Binary alloy on the honeycomb lattice, with V₁, V₃ and W

The infinite honeycomb lattice consists of the integer points (x, y) with x − y not divisible by 3, with metric R² = x² + xy + y². Each site has an occupation n = 0 or 1, and H = Σ V nᵢnⱼ + Σ W nᵢnⱼnₖ, counting each pair once, with couplings labelled by symmetry class. A solute atom has n = 1, and a host atom n = 0. W acts on every image of the right triangle (−1,0), (1,0), (0,1) (6 per site).

class | R² | example | pairs per site
1 | 1 | (1,0) to (0,1) | 3/2
3 | 4 | (−1,0) to (1,0) | 3/2

Bound the least energy per site E₀ at each concentration θ from 0 to 1/2, for (V₁, V₃, W) = (4, −1, 1).

With spatial averages θ = ⟨n⟩, P = ⟨nᵢnⱼ⟩ and T = ⟨nᵢnⱼnₖ⟩, the energy per site is E = (3/2)V₁P₁ + (3/2)V₃P₃ + 6WT. An inequality that holds in every state of a small cluster can be averaged over all the cluster's symmetry images. That makes it a linear constraint on these moments in any configuration, periodic or not. Below, a, b, c, … are the values on a cluster's sites, in order, and brackets give the classes of their pairs. Coexisting domains of two structures attain the chord between their points (θ, E). Kanamori's method proves a chord to be E₀ by writing E minus the chord as a sum of nonnegative terms.

For (4, −1, 1), E = 6P₁ − (3/2)P₃ + 6T. A search of periodic cells suggests these structures, with moments (θ, P₁, P₃, T):
I: the pure host; (0, 0, 0, 0); E = 0
II: solute atoms only at (0,1), (2,1), with periods (2,2), (−2,4) (8-site 2×2 cell); (1/4, 0, 1/4, 0); E = −3/8
III: solute atoms only at (0,−1), (5,0), (0,1), (2,1), (1,3), (1,5), with periods (3,3), (−3,6) (18-site 3×3 cell); (1/3, 0, 2/9, 0); E = −1/3
IV: solute atoms only at (2,−2), (0,−1), (−2,0), (2,0), (4,0), (0,1), (5,1), (−2,2), (1,2), (3,2), (−1,3), (0,4), with periods (4,4), (−4,8) (32-site 4×4 cell); (3/8, 0, 3/16, 0); E = −9/32
V: solute atoms only at (1,−3), (2,−2), (0,−1), (−2,0), (2,0), (4,0), (8,0), (−6,1), (0,1), (5,1), (−2,2), (1,2), (3,2), (−1,3), (4,3), (−3,4), (0,4), (2,4), (1,6), (1,8), with periods (5,5), (−5,10) (50-site 5×5 cell); (2/5, 0, 4/25, 0); E = −6/25
VI: solute atoms only at (0,−4), (1,−3), (−1,−2), (2,−2), (−3,−1), (0,−1), (4,−1), (6,−1), (−5,0), (−2,0), (2,0), (7,0), (−4,1), (0,1), (3,1), (5,1), (−2,2), (1,2), (6,2), (−4,3), (−1,3), (2,3), (4,3), (−3,4), (0,4), (−2,5), (1,5), (−1,6), (0,7), (2,7), with periods (−5,10), (8,5) (70-site cell); (3/7, 0, 13/105, 0); E = −13/70
VII: solute atoms only where x − y ≡ 1 mod 3 (2-site cell); (1/2, 0, 0, 0); E = 0

On the right triangle a (−1,0), b (1,0), c (0,1) [bc in class 1; ab in 3; abc in T], L₁ = ⟨b(1−a)(1−c)⟩ = θ − P₁ − P₃ + T ≥ 0.
Chord I–II is exact, as E + (3/2)θ = (3/2)L₁ + (15/2)P₁ + (9/2)T ≥ 0.
On the 5-site cluster a (1,−1), b (−1,0), c (1,0), d (2,0), e (0,1), add these lines, whose means follow the arrows:
  6b − 2(a + c + d + e) → −2θ
  2(ac + cd + ce) → 6P₁
  −6bc → −6P₃
  2(ad + ae + de) − 3(ab + be) → 0, in a further class 2, with R² = 3
  3(abc + bce) → 6T
Over 2⁵ states the least sum is −2, so L₂ = 1 − θ + 3P₁ − 3P₃ + 3T ≥ 0.
Chord II–III is exact, as E − ((1/2)θ − 1/2) = (1/2)L₂ + (9/2)P₁ + (9/2)T ≥ 0.
On a (−1,0), b (1,0), c (2,0), d (−1,1), e (0,1), f (2,1), g (−2,2), k (0,2), l (1,2), add:
  4f − 2e − 3(a + g) − 6d → −10θ
  8de + 3(ad + dg) + 2(cf + fl) → 18P₁
  −(ab + gk) − 2(bl + ck) − 6ef → −12P₃
  2(ag + bd + dk) + ae + eg − 2(bf + ce + el + fk) → 0, in class 2
  2(ac + gl) − 4df → 0, in a further class 5, with R² = 9
  2(bef + bel + cek + efk) + abd + abe + dgk + egk → 12T
Over 2⁹ states the least sum is −6, so L₃ = 3 − 5θ + 9P₁ − 6P₃ + 6T ≥ 0.
Chord III–IV is exact, as E − ((5/4)θ − 3/4) = (1/4)L₃ + (15/4)P₁ + (9/2)T ≥ 0.
On a (0,−2), b (2,−2), c (0,−1), d (1,−1), e (3,−1), f (−1,0), g (1,0), k (2,0), l (−1,1), m (0,1), o (2,1), p (−2,2), r (0,2), add:
  2(e + o) + b + r − (d + m) − 2g − 4(a + c + f + k + l + p) → −22θ
  5(cf + fl) + 4(cd + gk + lm) + 3(ac + dg + gm + lp) + 2(ek + ko) → 38P₁
  −(ab + de + mo + pr) − 2(bk + kr) − 4(cm + dl + fg) → −20P₃
  2(af + fp) + ad + bc + dk + km + lr + mp − (cg + df + fm + gl) − 2(be + dm + or) → 0, in class 2
  2(al + cp) − 2(do + em) → 0, in a further class 4, with R² = 7
  2ap + ak + kp − 2(co + el) → 0, in a further class 6, with R² = 12
  ef + fo − (ae + op) → 0, in a further class 7, with R² = 13
  2(cdm + dlm) + abc + abd + bde + bdk + bek + bgk + cdl + clm + dfg + fgm + gkr + kmr + kor + lpr + mor + mpr → 20T
Over 2¹³ states the least sum is −12, so L₄ = 6 − 11θ + 19P₁ − 10P₃ + 10T ≥ 0.
Chord IV–V is exact, as E − ((33/20)θ − 9/10) = (3/20)L₄ + (63/20)P₁ + (9/2)T ≥ 0.
On a (2,−3), b (0,−2), c (2,−2), d (0,−1), e (1,−1), f (3,−1), g (4,−1), k (1,0), l (2,0), m (−1,1), o (0,1), p (2,1), r (3,1), s (−2,2), t (0,2), u (−1,3), add:
  −2(a + b + g + r + s + u) − 4(e + l + o) − 14k → −38θ
  6(ek + kl + ko) + 5(ce + de + fl + lp + mo + ot) + 2(ac + bd + fg + ms + pr + tu) → 60P₁
  −(ad + bc + fr + gp + mu + st) − 4(cl + do + ef + em + lt + op) → −30P₃
  2(ae + be + cd + ck + dk + fk + fp + gl + km + kp + kt + lr + mt + os + ou) − 2(ab + el + eo + gr + lo + su) − 6(cf + dm + pt) → 0, in class 2
  ak + bk + gk + kr + ks + ku − (co + dl + ep + et + fo + lm) → 0, in class 4
  2(ag + bs + ru) − 2(ct + dp + fm) → 0, in class 6
  2(cef + cfl + dem + dmo + lpt + opt) + abc + abd + acd + ade + bcd + bce + cel + deo + efl + emo + fgp + fgr + flr + fpr + glp + gpr + lop + lot + mou + mst + msu + mtu + ost + stu → 36T
Over 2¹⁶ states the least sum is −20, so L₅ = 10 − 19θ + 30P₁ − 15P₃ + 18T ≥ 0.
Chord V–VI is exact, as E − ((19/10)θ − 1) = (1/10)L₅ + 3P₁ + (21/5)T ≥ 0.
On a (0,2), b (2,0), c (1,0), d (0,1) [bc, cd, da in 1; ab in 3], one of a = b, b ≠ c, c ≠ d, d ≠ a must fail. Their failure rates obey (2θ − 2P₃) + 3(1 − 2θ + 2P₁) ≥ 1, or L₆ = 1 − 2θ + 3P₁ − P₃ ≥ 0.
Chord VI–VII is not proved: E − ((13/5)θ − 29/22) = (2/55)L₅ + (21/22)L₆ + (45/22)P₁ + (294/55)T ≥ 0 falls 1/55 short, at moments (5/11, 0, 1/11, 0) for which no structure was found.

The formation energies E − (21/2)θ are −3 (II), −23/6 (III), −135/32 (IV), −111/25 (V), −164/35 (VI) and −21/4 (VII). A linear program at fixed θ also bounds E₀, starting from the range that the one-site moment leaves each term alone (Fréchet's inequalities). The table gives its bound at the θ of II, III, IV, V, VI and VII as larger clusters are admitted, and the worst gap there, relative to the 15/8 by which VII beats a random arrangement with the same θ, which has E = 15/8.

θ | 1/4 | 1/3 | 3/8 | 2/5 | 3/7 | 1/2 | gap
each term alone (Fréchet) | −3/8 | −1/2 | −9/16 | −3/5 | −9/14 | −3/4 | 40%
plus L on ≤ 3 sites | −3/8 | −1/2 | −9/16 | −3/5 | −9/14 | −3/4 | 40%
plus L on ≤ 4 sites | −3/8 | −1/2 | −3/8 | −3/10 | −3/14 | 0 | 8.9%
plus L on ≤ 5 sites | −3/8 | −1/3 | −5/16 | −3/10 | −3/14 | 0 | 3.2%
plus L on ≤ 9 sites | −3/8 | −1/3 | −9/32 | −1/4 | −3/14 | 0 | 1.5%
plus L on ≤ 13 sites | −3/8 | −1/3 | −9/32 | −6/25 | −27/140 | 0 | 0.38%
plus L on ≤ 16 sites | −3/8 | −1/3 | −9/32 | −6/25 | −13/70 | 0 | 0

The searches whose results were kept took 2 s.